Sums of squares for the gap of a 4-state chain with a matrix-product ground state

On an infinite chain with the states |0⟩, |1⟩, |2⟩, |3⟩, Ω has amplitudes ⋯A(s₁)A(s₂)⋯, where
A(0) = [[1,−1], [1,−1]]
A(1) = [[0,1], [−1,−1]]
A(2) = [[1,0], [−1,−1]]
A(3) = [[1,1], [1,−1]]
In H = Σhᵢ, each h projects 2 adjacent sites on the kernel of their density matrix in Ω. Bound the bulk gap Δ.

All bounds are rounded outwards (lower ones down, upper ones up). The percentage width comes from the printed bounds, as does the factor after “at least”, which is rounded down.

The entries of A(s₁)A(s₂) give the 2-site states that occur in Ω:
(1,1): |01⟩ + 2|02⟩ + |10⟩ − |11⟩ − |12⟩ + |13⟩ + |20⟩ + |22⟩ + |23⟩ + 2|30⟩ − |31⟩ + 2|33⟩
(1,2): 2|01⟩ + |02⟩ + 2|03⟩ − |10⟩ − |11⟩ − |12⟩ − |13⟩ − |20⟩ + |21⟩ + |23⟩ − 2|30⟩ − |32⟩
(2,1): |01⟩ + 2|02⟩ − 2|10⟩ + |11⟩ − 2|13⟩ − 2|20⟩ + |21⟩ − 2|23⟩ + |31⟩ + 2|32⟩
(2,2): 2|01⟩ + |02⟩ + 2|03⟩ + 2|10⟩ + |12⟩ + 2|20⟩ + |22⟩ + 2|31⟩ + |32⟩ + 2|33⟩
They span 4 of 16 dimensions. Products of length 1 span all 2×2 matrices and 2 sites have exactly 4 zero-energy states. So on any longer stretch those differ only by their end indices, and Ω is the infinite chain's only one. The range of h, split into the parts P that it does not mix, is the orthogonal complement, spanned by these vectors:
P₁: |00⟩
P₂: |10⟩ − |20⟩; |03⟩ + |30⟩ − |33⟩; |22⟩ − |23⟩ − |32⟩; |01⟩ − |02⟩ − |31⟩ + |32⟩; |02⟩ + |10⟩ − |22⟩ − |33⟩; |03⟩ − |21⟩ − |23⟩ − |31⟩; |22⟩ + |23⟩ + |32⟩ − |33⟩; |01⟩ − |03⟩ − |11⟩ + |12⟩ − |22⟩; |02⟩ + |11⟩ + |12⟩ + |13⟩ − |30⟩ − |31⟩; |11⟩ + |12⟩ − |13⟩ − |31⟩ − |32⟩ + |33⟩; |01⟩ − |03⟩ + |11⟩ − |12⟩ − |21⟩ + |31⟩ − |32⟩

The transfer map E(X) = ΣA(s)XA(s)ᵀ is [[3,0,0,3], [1,−3,−1,−1], [1,−1,−3,−1], [4,0,0,4]] on X₁₁,X₁₂,X₂₁,X₂₂. From (x + 4)(x + 2)x(x − 7) = 0 its top eigenvalue is λ = 7, with left eigenvector L = diag(1, 1) and right R = [[33,−1], [−1,44]]. The next in modulus is −4, so the correlation length is 1.79.

One site has density matrix [[158,−34,45,68], [−34,119,74,54], [45,74,108,43], [68,54,43,154]]/539. A single mode Σₓe^(ikx)(Oₓ − ⟨O⟩)Ω is orthogonal to Ω, so Δ is at most its energy f/S, where f and S are the Fourier sums over all x of ⟨O₀†HOₓ⟩ and of the connected Cₓ = ⟨O₀†Oₓ⟩. Cₓ and S come from unrounded values. The 9 best distinct bounds from the |s⟩⟨t|, with k the best multiple of π/2 or π/3 for each O:
O | ⟨O⟩ | C₀, C₁, C₂ | f | k | S | Δ ≤
|0⟩⟨0| | 158/539 | 0.207, −0.0859, 0.0457 | 0.209 − 0.0466 cos k | π | 0.592 | 0.432
|0⟩⟨3| | 68/539 | 0.270, −0.0636, 0.0235 | 0.3663 − 0.07243 cos k | π | 0.4938 | 0.889
|1⟩⟨1| | 17/77 | 0.172, −0.0201, 0.0115 | 0.268 − 0.0122 cos k | π | 430/1617 | 1.06
|1⟩⟨2| | 74/539 | 0.182, −0.0305, 0.00959 | 0.2534 − 0.02193 cos k | π | 0.2865 | 0.962
|1⟩⟨3| | 54/539 | 0.276, −0.0355, 0.0116 | 0.393 − 0.0255 cos k | π | 0.399 | 1.05
|2⟩⟨1| | 74/539 | 0.202, −0.0305, 0.00959 | 0.267 − 0.0207 cos k | π | 0.307 | 0.938
|3⟩⟨0| | 68/539 | 0.277, −0.0636, 0.0235 | 0.3567 − 0.07278 cos k | π | 0.5012 | 0.857
|3⟩⟨1| | 54/539 | 0.211, −0.0355, 0.0116 | 0.241 − 0.0259 cos k | π | 0.334 | 0.800
|3⟩⟨2| | 43/539 | 0.194, −0.0522, 0.0164 | 0.2221 − 0.07264 cos k | π | 0.3520 | 0.838
Optimizing a plane wave of one tensor B that replaces the A's on 1, 2, 3, 4 sites (12, 48, 192, 768 parameters, 4 s) gives Δ ≤ 0.1107, 0.1099, 0.1099, 0.1099 at k = π.

Lower bounds. Let εₘ be the least nonzero level of m consecutive terms with open ends. Terms more than 1 apart commute, so their products are ≥ 0, and ‖h‖ ≤ 1. Squaring the block and adding its translates, as Knabe did, then gives Δ ≥ (mεₘ − 1)/(m − 1), which no length below makes positive. Gosset and Mozgunov's weights j(m + 1 − j) on the terms give (25/18)(ε₃ − 3/10) at m = 3. More flexibly, a semidefinite program makes Σᵢⱼhᵢhⱼ/(m − |i − j|) − γΣhᵢ/m + Y⊗1 − 1⊗Y ≥ 0 on the block, where Y acts on the excited states of m − 1 terms, within each class of strings that they connect. Over all translates Y cancels and only distant products are missing, so H² ≥ γH and Δ ≥ γ.
m | largest matrix | εₘ ≥ | Gosset–Mozgunov | unknowns in Y | γ | seconds
2 | 63 | 0.4298 | none | 67 | 0.0541 | 0.07
3 | 255 | 0.3046 | 0.00638 | 1771 | 0.1020 | 5

What mattered at m = 3. Each version of that inequality is limited by a worst block state (uncertified), whose products at distance 0, 1, … add up to about the best γ, in units of its energy. With Y = 0 it has 24, 50, 26% of its energy on successive terms, whereas Y forces equal shares.
version | % of its energy in the leading parts of h | products by distance | γ
Y = 0 | P₂: 96, P₁: 4 | 1.000, −1.044, 0.003 | none
no products beyond distance 1 | P₂: 96, P₁: 4 | 1.0000, −0.9092 | 0.0908
full | P₂: 96, P₁: 4 | 1.000, −0.900, 0.002 | 0.1020
The best trial state puts 4, 96% of its energy in P₁, P₂.

So 0.1020 ≤ Δ ≤ 0.1099, a width of 7.2% of the upper bound. The level ε₃ exceeds Δ by a factor of at least 2.7. A ring of 7 sites has gap 0.175 (uncertified), but these bounds are for the infinite chain.